Weighted cluster bounds for the Hubbard model on the decorated triangular lattice at n = 3/4

Spin-½ electrons move on an infinite two-dimensional lattice with sites A, B, C and D in each cell. Each cell's bonds, with the far end's cell offset in brackets, are A–B, A–C, A–D, B–A(1,0), C–A(0,1), D–A(1,1). Coordination numbers are 6 for A, and 2 for B, C and D.

  H = −Σ_bonds t T_ij + Σ_sites U d_i,

with T_ij = Σ_σ (c†_iσ c_jσ + h.c.), n_i = n_i↑ + n_i↓ and d_i = n_i↑ n_i↓. Here t = 1 and U = 5. There are n = 3/4 electrons per site, or 3 per cell, and e is the ground-state energy per site. How well do clusters of 2 to 8 sites, and stars, bound e from below?

Bounds are rounded outwards (lower ones down, upper ones up), and levels are rounded down unless marked “about”. Unless stated otherwise, gaps and percentages come from the printed numbers.

Single bonds. Sharing each site's terms equally among its bonds writes H − μ Σ n_i, with μ = −1.4, as a sum of two-site operators h.
  6 per cell (1 = A, 2 = B): h = −T_12 + (5/6) d_1 + 2.5 d_2 + (7/30) n_1 + 0.7 n_2. Its covalent and two ionic singlets form [[14/15, −√2, −√2], [−√2, 1.3, 0], [−√2, 0, 3.9]]. With N = 0 to 4 electrons the lowest levels are 0, 7/15 − (1/30)√949 ≥ −0.5602, −0.5782, 46/15 − (1/15)√481 ≥ 1.6045 and 5.2.
A cell has ⟨Σ n_i⟩ = 3, so e ≥ [6 × (−0.5782) − 1.4 × 3]/4 = −1.9173.

Stars. Give each site its own terms, with μ = 0.8, and half of each of its bonds. Its neighbours then enter through a single orbital 2, with hopping ½√(Σt²).
  A: Σt² = 6 × 1², so h = −√1.5 T_12 + 5 d_1 − 0.8 n_1, with lowest levels 0, −0.4 − 0.1√166 ≥ −1.6885, −2.5055, 1.3 − 0.1√591 ≥ −1.1311 and 3.4 for N = 0 to 4.
  B, C and D: Σt² = 2 × 1², so h = −√0.5 T_12 + 5 d_1 − 0.8 n_1, with lowest levels 0, −0.4 − 0.1√66 ≥ −1.2125, −1.6176, 1.3 − 0.1√491 ≥ −0.9159 and 3.4 for N = 0 to 4.
So e ≥ [−2.5055 + 3 × (−1.6176) + 0.8 × 3]/4 ≥ −1.2396.

Upper bounds come from trial states. Uncorrelated sites, filled at random so as to minimize just the on-site terms, have energy 0. A Hartree–Fock state in a tripled cell (local spins up to 0.36, hardly any net spin) gives e ≤ −0.7496. Separate strips holding 8/9 of the bonds, in matrix-product states of bond dimension 120, give e ≤ −0.7575. A gap is the distance from a lower bound to −0.7575, relative to the energy 0.7575 gained over the uncorrelated sites.

Anderson's clusters. Averaging a ground state over the lattice's symmetries keeps its energy and gives equivalent terms equal means. The equivalent sites are B ~ C ~ D. So if a cluster operator h has the same total coefficient, for each type of term, as one cell of H − μ Σ n_i, then 4e − 3μ = ⟨h⟩, which is at least the lowest level λ of h over all sectors of particle number and Sᶻ. Each bound has its own best μ, and a cluster's means refer to a mixture of the lowest states of h with the right density. The table gives the lower bound on e when each total is shared equally, and when the shares are optimized. Sites are named by position, so B10 is site B of cell (1,0).
row | sites | shape | bonds | largest sector | equal weights | optimized | gap | seconds
(a) | A00 B00 D00 | path | 2 | 9 | −1.6059 | −1.6059 | 112% | <0.1
(b) | A00 B00 A10 | path | 2 | 9 | −1.5755 | −1.5755 | 108% | <0.1
(c) | A00 B00 C00 D00 | star | 3 | 36 | −1.3091 | −1.3091 | 73% | <0.1
(d) | A00 B00 D00 A10 | path | 3 | 36 | −1.4947 | −1.4400 | 90% | 0.1
(e) | A00 B00 D00 A10 C10 | path | 4 | 100 | −1.5200 | −1.4200 | 87% | 0.1
(f) | A00 B00 D00 A10 A11 | path | 4 | 100 | −1.4716 | −1.4206 | 88% | 0.1
(g) | A00 B00 D00 A10 C10 A11 | 6-ring | 6 | 400 | −1.2288 | −1.2288 | 62% | 0.2
(h) | A00 B00 C00 D00 A01 B01 A11 | 6-ring, one dangling site | 7 | 1225 | −1.2692 | −1.2169 | 61% | 1
(i) | D00 B01 C10 A11 B11 C11 D11 | star | 6 | 1225 | −0.9155 | −0.9155 | 21% | 0.5
(j) | A00 B00 C00 D00 A01 B01 C10 A11 | 6-ring, two dangling sites | 8 | 4900 | −1.2725 | −1.2078 | 59% | 8
(k) | A00 D00 B01 C10 A11 B11 C11 D11 | tree | 7 | 4900 | −1.0428 | −0.9146 | 21% | 5
With equal weights (e), (f), (h), (j) and (k) each lose to some smaller cluster. At equal size, optimized (i) beats (h) and (k) beats (j) despite having fewer bonds.

Number the sites as listed, from 1. Row (d) has bonds 12 13 24. Its optimized weights, at μ = 0.46, round to
  h = −2.71 T_12 − 1.48 T_13 − 1.81 T_24 + 4.34 d_1 + 0.66 d_4 + 12.4 d_2 + 2.6 d_3 − 0.51 n_1 + 0.05 n_4 − 1.18 n_2 − 0.2 n_3.
With 0, 1, 2, … electrons the lowest levels are about 0.00, −4.24, −6.71, −7.140, −7.138, −5.31, −2.57, 3.94, 16.32. The proved minimum gives e ≥ [−7.1401 + 0.46 × 3]/4 ≥ −1.4401. A separate certificate, not shown, has less rounded coefficients, and its own minimum over all particle numbers gives −1.4400.

Row (e) has bonds 12 13 24 45. Its optimized weights, at μ = 0.04, round to
  h = −4.57(T_12 + T_24)/2 − 1.43(T_13 + T_45)/2 + 5(d_1 + d_4)/2 + 12.26 d_2 + 2.74(d_3 + d_5)/2 − 0.04(n_1 + n_4)/2 − 0.53 n_2 + 0.41(n_3 + n_5)/2.
The levels are about 0.00, −3.58, −5.52, −5.804, −5.799, −5.06, −3.62, −1.52, 1.09, 6.93, 19.68. The proved minimum gives e ≥ [−5.8043 + 0.04 × 3]/4 ≥ −1.4211. A separate certificate with less rounded coefficients gives −1.4200.

Row (f) has bonds 12 13 24 35. Its optimized weights, at μ = 0.37, round to
  h = −4.11(T_12 + T_13)/2 − 1.89(T_24 + T_35)/2 + 3.98 d_1 + 1.02(d_4 + d_5)/2 + 15(d_2 + d_3)/2 − 0.39 n_1 + 0.02(n_4 + n_5)/2 − 1.11(n_2 + n_3)/2.
The levels are about 0.00, −3.51, −5.93, −6.49, −6.792, −6.46, −5.87, −4.00, 0.60, 8.33, 17.04. The proved minimum gives e ≥ [−6.7922 + 0.37 × 3]/4 ≥ −1.4206.

Row (k) has bonds 12 25 35 45 56 57 58. In its certificate, at μ = 0.28, h is the sum over rows of the coefficient times the average of the operators.
operators | equal share | mean at equal shares (uncertified) | optimized coefficient, rounded
T_ij, total −6:
  T_12 | 1/7 | 1.56 | −0.02
  T_25 | 1/7 | 0.59 | −1.02
  T_35, T_45, T_56, T_57, T_58 | 5/7 | 0.78 | −4.96
d_i on A, total 5:
  d_1 | 1/2 | 0.09 | 0.03
  d_5 | 1/2 | 0.13 | 4.97
d_i on B, C and D, total 15:
  d_2 | 1/6 | 0.12 | 2.68
  d_3, d_4, d_6, d_7, d_8 | 5/6 | 0.01 | 12.32
n_i on A, total −0.28:
  n_1 | 1/2 | 0.96 | −0.01
  n_5 | 1/2 | 0.82 | −0.27
n_i on B, C and D, total −0.84:
  n_2 | 1/6 | 0.98 | −0.16
  n_3, n_4, n_6, n_7, n_8 | 5/6 | 0.65 | −0.68
The levels are about 0.00, −2.65, −4.44, −4.472, −4.492, −4.497, −4.500, −4.499, −4.475, −4.06, −2.03, 0.18, 2.39, 4.60, 6.96, 11.52, 17.76. The proved minimum gives e ≥ [−4.5001 + 0.28 × 3]/4 ≥ −0.9151. A separate certificate with less rounded coefficients gives −0.9146. Equal weights let ⟨T_12⟩ exceed ⟨T_25⟩ by 0.97, and the optimum brings both to about 0.72.

Reweighting (k) gains 0.1282, or 45% of its gap at equal weights. By the unrounded bounds of separate runs, reweighting only T_ij gives 49% of that gain, only d_i gives 32% and only n_i gives 13%. Reweighting all but T_ij gives 38%, all but d_i gives 53% and all but n_i gives 93%.

The gap 0.1571 of (k) splits among the terms of H by the difference of their uncertified means:
term | coefficient per site | mean in the bound | in the best trial state | part of the gap
T_ij | −1.5 | 0.7242 | 0.6136 | 0.166
d_i on A | 1.25 | 0.0866 | 0.0796 | −0.009
d_i on B, C and D | 3.75 | 0.0170 | 0.0169 | −0.0004

Result: −0.9146 ≤ e ≤ −0.7575, a gap of 21%. The lower bound comes from the separate certificate for row (k). The best mean-field energy found, −0.7496, is too high by 0.0079 to 0.1650.